The hyperfine ground state of a metal ion with 8 nuclei

A spin 1, S₁, has H = Σ A S₁·I (model values, MHz) with 1 × ⁵¹V (I = 7/2, A = 60), 4 × ¹⁹F (I = 1/2, A = 50), 2 × ¹H (I = 1/2, A = 20) and 1 × ¹H (I = 1/2, A = 1). Bound the lowest energy E₀.

Bounds are rounded outwards (lower ones down, upper ones up), term by term in the sums for δ. Errors come from the printed bounds.

E₀ is at least the sum of the minima of H's parts, and for spins a ≤ b a dot product lies between −a(b+1) and ab. Nucleus by nucleus, E₀ ≥ −60×1×(7/2 + 1) − 4×50×(1/2)×(1 + 1) − 2×20×(1/2)×(1 + 1) − 1×(1/2)×(1 + 1) = −511.

Call the groups' total spins S₂ to S₅. A star of bonds has no sign problem, so by Perron–Frobenius the ground state has each at its largest size, K = 7/2 for S₂, 4×1/2 = 2 for S₃, 2×1/2 = 1 for S₄ and 1/2 for S₅. Lieb–Mattis gives its total spin, S = |7/2 + 2 + 1 + 1/2 − 1| = 6. The collinear state gives E₀ ≤ −1×(60×7/2 + 50×2 + 20×1 + 1×1/2) = −330.5, and group by group E₀ ≥ −60×1×(7/2 + 1) − 50×1×(2 + 1) − 20×1×(1 + 1) − 1×(1/2)×(1 + 1) = −461.

Slice the couplings into nested layers, each with one coupling to a sum of spins S(…):
  10 S₁·S₂ ≥ −10×1×(7/2 + 1) = −45
  30 S₁·S(2,3) ≥ −30×1×(11/2 + 1) = −195
  19 S₁·S(2,3,4) ≥ −19×1×(13/2 + 1) = −142.5
  S₁·S(2,3,4,5) ≥ −1×1×(7 + 1) = −8
So E₀ ≥ −390.5.

Split S₁ into 2 spins 1/2, and minimize each alone. For spin 1/2 and A > 0 the ground state has every group up and the central spin down, mixed with single flip-flops. Its energy is −ΣAK/2 − δ, where the secular equation reads δ = Σ A²K/(2ΣAK + 2δ − A). Here 2ΣAK = 661 and A²K = 60²×7/2 = 12600, 50²×2 = 5000, 20²×1 = 400, 1²×1/2 = 0.5. The right side falls with δ, so upper and lower bounds alternate, starting from half the largest A:
  δ ≤ 30 gives δ ≥ 12600/661 + 5000/671 + 400/701 + 0.5/720 ≥ 19.06 + 7.45 + 0.57 + 0.0006 = 27.0806
  δ ≥ 27.0806 gives δ ≤ 12600/655.1612 + 5000/665.1612 + 400/695.1612 + 0.5/714.1612 ≤ 19.24 + 7.52 + 0.58 + 0.0008 = 27.3408
So E₀ ≥ −2×(661/4 + 27.3408) = −385.1816.

From above, couple spins of sizes a and b to c (a ⊗ b → c), step by step. In a coupled state Sᵢ acts as gᵢS(X) (projection theorem), with g = 1 at first. Joining X to Y adds the energy G times the product S(X)·S(Y), where G = Σ A gᵢgⱼ over the bonds between them:
  Align S(2,3) to 11/2: g = 4/11 for spin 2 and 7/11 for spin 7/2.
  Align S(4,5) to 3/2: g = 1/3 for spin 1/2 and 2/3 for spin 1.
  S₁ with S(2,3), 1 ⊗ 11/2 → 9/2: product (24.75 − 2 − 35.75)/2 = −6.5, G = 60×(7/11) + 50×(4/11) = 620/11, energy −4030/11; g scales by (2 − 6.5)/24.75 = −2/11 and 13/11.
  S(1,2,3) with S(4,5), 9/2 ⊗ 3/2 → 6: product (42 − 24.75 − 3.75)/2 = 6.75, G = 20×(−2/11)×(2/3) + 1×(−2/11)×(1/3) = −82/33, energy −369/22.
So E₀ ≤ −4030/11 − 369/22 = −8429/22, with S = 6.

Diagonalizing 14 states certifies −384.96 ≤ E₀ ≤ −384.95 MHz. Measured from the upper end, and relative to the 54.45 that it gains below the collinear state, the errors are 231% for nuclei, 140% for groups, 10% for layers, 0.43% for δ and 3.3% for the coupled state. At total Sᶻ = 6, ⟨Sᶻ⟩ ≈ −0.835 for S₁, 3.385 for S₂, 1.954 for S₃, 0.996 for S₄ and 0.500 for S₅.